Gap of a frustration-free condensate with 4 modes

N bosons with annihilators a, b, c, d have the Hamiltonian H/N, where H = B₁†B₁ + B₂†B₂ + B₃†B₃ + 2B₄†B₄ + B₅†B₅ + B₆†B₆ + B₇†B₇ and
B₁ = a² − 2ad
B₂ = ab − ad
B₃ = ab − 2bc
B₄ = ac − 2bd
B₅ = ad − 2b²
B₆ = b² − bd
B₇ = c² − cd
Bound the least nonzero level Δ as N → ∞.

All bounds are rounded outwards (lower ones down, upper ones up). The percentage width comes from the printed bounds.

H is a sum of positive terms hᵢⱼ, one for each pair of particles. On monomials in the creation operators it acts by differentiation, and is an integer matrix. Two particles: H = [[2,0,0,−2,0,0,0], [0,2,0,−1,0,−2,0], [0,0,2,0,0,0,−4], [−4,−1,0,6,−4,0,0], [0,0,0,−2,10,0,−1], [0,−2,0,0,0,4,0], [0,0,−4,0,−2,0,9]] on a²,ab,ac,ad,b²,bc,bd; H = [[2,−1], [−2,1]] on c²,cd; and H = 0 on any other pair. So a pair term has norm at most 12.464.

Upper bounds. A condensate φ on which every B vanishes has zero energy. Move one boson to an eigenvector of the weighted sum of ∇B∇Bᵀ/|φ|². That state is an eigenstate of H/N up to an error of order 1/√N, so each nonzero eigenvalue x is at least Δ. For example, by amplitudes a:b:c:d,
0:0:0:1 has [[6,0,0,0], [0,9,0,0], [0,0,1,0], [0,0,0,0]], x(x − 1)(x − 6)(x − 9) = 0, so Δ ≤ 1.
0:0:1:1 has [[8,−4,0,0], [−4,13,0,0], [0,0,1,−1], [0,0,−1,1]]/2, x(x − 1)(2x² − 21x + 44) = 0, so Δ ≤ 1.
2:1:1:1 has [[8,−8,2,−10], [−8,29,−8,−5], [2,−8,13,−9], [−10,−5,−9,34]]/7, x(49x³ − 588x² + 2075x − 1812) = 0, so Δ ≤ 1.301.

Lower bounds. H² sums products of pair terms that coincide (≥ 0), share one particle (T) or are disjoint (R ≥ 0). If T + tR ≥ κH for n particles and some fixed t, averaging over the n-subsets of N particles gives T + tR(n − 3)/(N − 3) ≥ κH(N − 2)/(n − 2). For large N the left side is at most H², so Δ ≥ κ/(n − 2). For n = 3, κ is the least generalized eigenvalue away from the zero mode. On the classes of connected states on which H acts:
the 16 states connected to a³: κ = −3.962
c³,c²d,cd²: H = [[6,−2,0], [−6,4,−2], [0,−2,2]], T = [[30,−14,4], [−42,20,−6], [12,−6,2]], κ² − 6κ + 1 = 0, κ = 3 − 2√2
That proves nothing.
For n = 4, t = 1, κ is the least generalized eigenvalue away from the zero mode. On the classes of connected states on which H acts:
the 30 states connected to a⁴: κ = −2.823
c⁴,c³d,c²d²,cd³: H = [[12,−3,0,0], [−12,9,−4,0], [0,−6,6,−3], [0,0,−2,3]], T + R = [[144,−54,12,0], [−216,114,−48,12], [72,−72,48,−18], [0,12,−12,6]], (κ − 6)(κ² − 15κ + 6) = 0, κ = (15 − √201)/2
That proves nothing.

Lower bounds on Δ as n grows. Knabe's version uses only the n-particle gap ε and the pair term's norm, and the other columns are κ/(n − 2):
n | largest matrix | gap ε of H ≥ | Knabe (ε − 12.464)/(n − 2) | t = 0 | t = 1 | t = 100 | seconds
3 | 16 | 1.45 | none | fails (≈ −4.0) | fails (≈ −4.0) | fails (≈ −4.0) | 0.03
4 | 30 | 2.701 | none | fails (≈ −1.8) | fails (≈ −1.4) | 0.327 | 0.03
5 | 50 | 3.718 | none | fails (≈ −1.0) | fails (≈ −0.55) | 0.467 | 0.04
7 | 112 | 4.533 | none | fails (≈ −0.36) | 0.190 | 0.687 | 0.07
10 | 275 | 6.238 | none | 0.0537 | 0.404 | 0.872 | 0.3

So 0.872 ≤ Δ ≤ 1, a width of 13% of the upper bound. A worst state (uncertified) at n = 10, t = 100 has mean composition ≈0:≈0:27:73%, against 0:0:50:50% for the nearest tied best condensate above.